A Delsarte–Yudin test of an extended cyclic code of length 32 and dimension 6 over GF(2) as a ground state of 1/(r² + 1)² on S³¹

N = 64 classical particles lie on the unit sphere in ℝ³², and r is the chord between two. The energy E sums 1/(r² + 1)² over all 2016 pairs, and E₀ is its minimum. The candidate is the sequences of length 31 over GF(2) that obey the linear recurrence with characteristic polynomial z⁶ + z⁵ + z⁴ + 1, each followed by its sum, with each symbol replaced by ±1 and the whole vector normalized.

Bounds are rounded outwards (lower ones down, upper ones up).

Words that differ in w places have the inner product 1 − (1/16)w. The code is linear, and listing it gives each word's partners as 62 at w = 16, 1 at w = 32.

With t = x·y = 1 − r²/2, a pair has f(t) = 1/(3 − 2t)². The zonal polynomials of S³¹ are P₁ = t, P₂ = (32t² − 1)/31, P₃ = (34t³ − 3t)/31, P₄ = (408t⁴ − 68t² + 1)/341, … Decimals are calculated from unrounded values, and then rounded.
t | partners n | f | P₂ | P₃ | P₄
−1 | 1 | 1/25 | 1 | −1 | 1
0 | 62 | 1/9 | −1/31 | 0 | 1/341
So E/N = ½ Σ n f = 1559/450. The candidate's structure factors S_k = 1 + Σ n P_k are S₁ = 0, S₂ = 0, S₃ = 0, S₄ = 24/11, so it's a 3-design. Any configuration's S_k are sums of squares, and for h = Σ c_k P_k,
2E/N = 64c₀ − h(1) + Σ n (f − h) + Σ_(k≥1) c_k S_k.
A bound needs h ≤ f and c₁, c₂, … ≥ 0.

Equality needs h to touch f at each of the candidate's values of t, tangentially except at −1. That takes degree 2, which the design's strength covers. The divided differences of f at −1, 0, 0 are
order 0: 1/25, 1/9, 1/9
order 1: 16/225, 4/27
order 2: 52/675
Newton's products expand as
t + 1 = 1 + P₁
(t + 1)t = 1/32 + P₁ + (31/32) P₂
So h = 613/5400 + (4/27) P₁ + (403/5400) P₂. The slack f − h = (4/675)(t + 1)t²(27 − 13t)/(3/2 − t)² is nonnegative on [−1, 1).

Hence E₀/N ≥ (64c₀ − h(1))/2 = (64 × 613/5400 − 227/675)/2. Both slack sums vanish exactly on the candidate, so it is a ground state, and 3.464444 ≤ E₀/N ≤ 3.464445. Newton's products have no negative coefficient on P₁, P₂, …, so the proof works for every f with nonnegative derivatives: the candidate is universally optimal in Cohn and Kumar's sense.

Lower degrees give 3.427 (degree 1, contacts at −0.016).